A donor at the edge of a square quantum well

An electron between hard walls at z = 0 and 1.5 has H = ½p² − 1/r, with r measured from z = 0 on the axis, in effective atomic units. In the continuum, enclose E, the lowest level with L_z = 0, measured from (2/9)π².

Bounds are rounded outwards (lower ones down, upper ones up), with the costs Δ rounded down, and θ and the lowest K up. Percentages come from the printed bounds, and the one after “at most” is rounded up.

With ρ the distance in the plane, 1/r ≤ 1/ρ gives the two-dimensional level n = 1/2, E ≥ −2.

Subband n is sin(nπz/1.5). The next six subbands, 2, 3, 4, 5, 6 and 7, cost 3, 8, 15, 24, 35 and 48 times (2/9)π² more than the lowest, or at least Δ = 6.57, 17.5, 32.8, 52.6, 76.7 and 105. Hydrogen's ground state gives ⟨1/r⟩ ≤ √(2⟨K⟩) for the whole kinetic energy K. The ratio of that bound to K's excess over the threshold falls as K grows. So in the higher subbands it is greatest at their lowest K, about 8.78, where it's √17.56/6.57 ≤ θ = 0.64. So 0.36Δ is left after the attraction. Let V(ρ) be the elements of 1/r from the lowest subband, with V₁ the diagonal one. Keeping that subband alone, the planar well of depth V₁ bounds E from above. Completing a square with each higher subband's remaining cost gives the deeper well W = V₁ + ΣV²/(0.36Δ), which bounds it from below. The table shows three of the V. Its W sums five, unrounded, and charges the rest of the variance to the sixth Δ.
ρ | 1/ρ | V₁ | V to 2 | V to 3 | V to 4 | variance of 1/r | W | 0.38/ρ + 0.462
0.06 | 16.7 | 1.60 | 0.73 | 0.40 | 0.29 | 0.90 | 1.86 | 6.80
0.09 | 11.1 | 1.58 | 0.70 | 0.36 | 0.25 | 0.75 | 1.81 | 4.68
0.1 | 10.0 | 1.57 | 0.69 | 0.35 | 0.24 | 0.70 | 1.79 | 4.26
0.2 | 5.00 | 1.47 | 0.56 | 0.23 | 0.13 | 0.39 | 1.61 | 2.36
0.4 | 2.50 | 1.25 | 0.35 | 0.088 | 0.039 | 0.14 | 1.31 | 1.41
0.6 | 1.67 | 1.07 | 0.22 | 0.029 | 0.013 | 0.051 | 1.09 | 1.10
0.9 | 1.11 | 0.856 | 0.12 | 0.0019 | 0.0041 | 0.014 | 0.862 | 0.884
1 | 1.00 | 0.800 | 0.097 | −0.0010 | 0.0033 | 0.0094 | 0.804 | 0.842
2 | 0.500 | 0.466 | 0.020 | −0.0028 | 0.0011 | 4.1e-4 | 0.466 | 0.652
3 | 0.333 | 0.322 | 0.0067 | −0.0012 | 4.4e-4 | 4.6e-5 | 0.322 | 0.589
The last column is proved to exceed W, so E ≥ −0.462 − 0.38²/(2·0.5²) ≥ −0.751. The mean squared separation along z is 2.25·(1/3 − 0.5/π²) ≈ 0.636, so far out V₁ ≈ 1/ρ − 0.318/ρ³.

Fine staircases put V₁'s level between −0.5388 and −0.5363, so E ≤ −0.5363. All the V² add up to the variance of 1/r in the lowest subband, so W's sum can stop after a few terms, with the remainder charged to the next Δ:
terms | next Δ | lower | gap/binding | seconds
0 | 6.57 | −0.5579 | 4.0% | 0.7
1 | 17.5 | −0.5560 | 3.7% | 0.7
2 | 32.8 | −0.5558 | 3.6% | 0.7
3 | 52.6 | −0.5557 | 3.6% | 0.7
5 | 105 | −0.5557 | 3.6% | 0.8
So one subband misses at most 3.7% of the binding energy, which is taken at the upper bound. The staircases' own error is 13% of the last gap.

The one-subband state has ⟨ρ⟩ ≈ 1.35 and ⟨V₁⟩ ≈ 0.759, and ⟨V²⟩/Δ is 0.036/6.57 ≈ 0.0055 for 2, 0.0040/17.5 ≈ 2.3e-4 for 3, 0.0014/32.8 ≈ 4.3e-5 for 4, 5.1e-4/52.6 ≈ 9.7e-6 for 5 and 2.6e-4/76.7 ≈ 3.4e-6 for 6 (uncertified).

Moving the donor (at the centre only odd n couple):
its z | θ | lower | upper | gap/binding
0.75 | 0.36 | −1.0740 | −1.0192 | 5.4%
0.5625 | 0.64 | −1.122 | −0.950 | 18%
0.375 | 0.64 | −0.971 | −0.795 | 22%
0.1875 | 0.64 | −0.7094 | −0.6446 | 10%
0 | 0.64 | −0.5557 | −0.5363 | 3.6%
−0.375 | 0.64 | −0.41384 | −0.40879 | 1.2%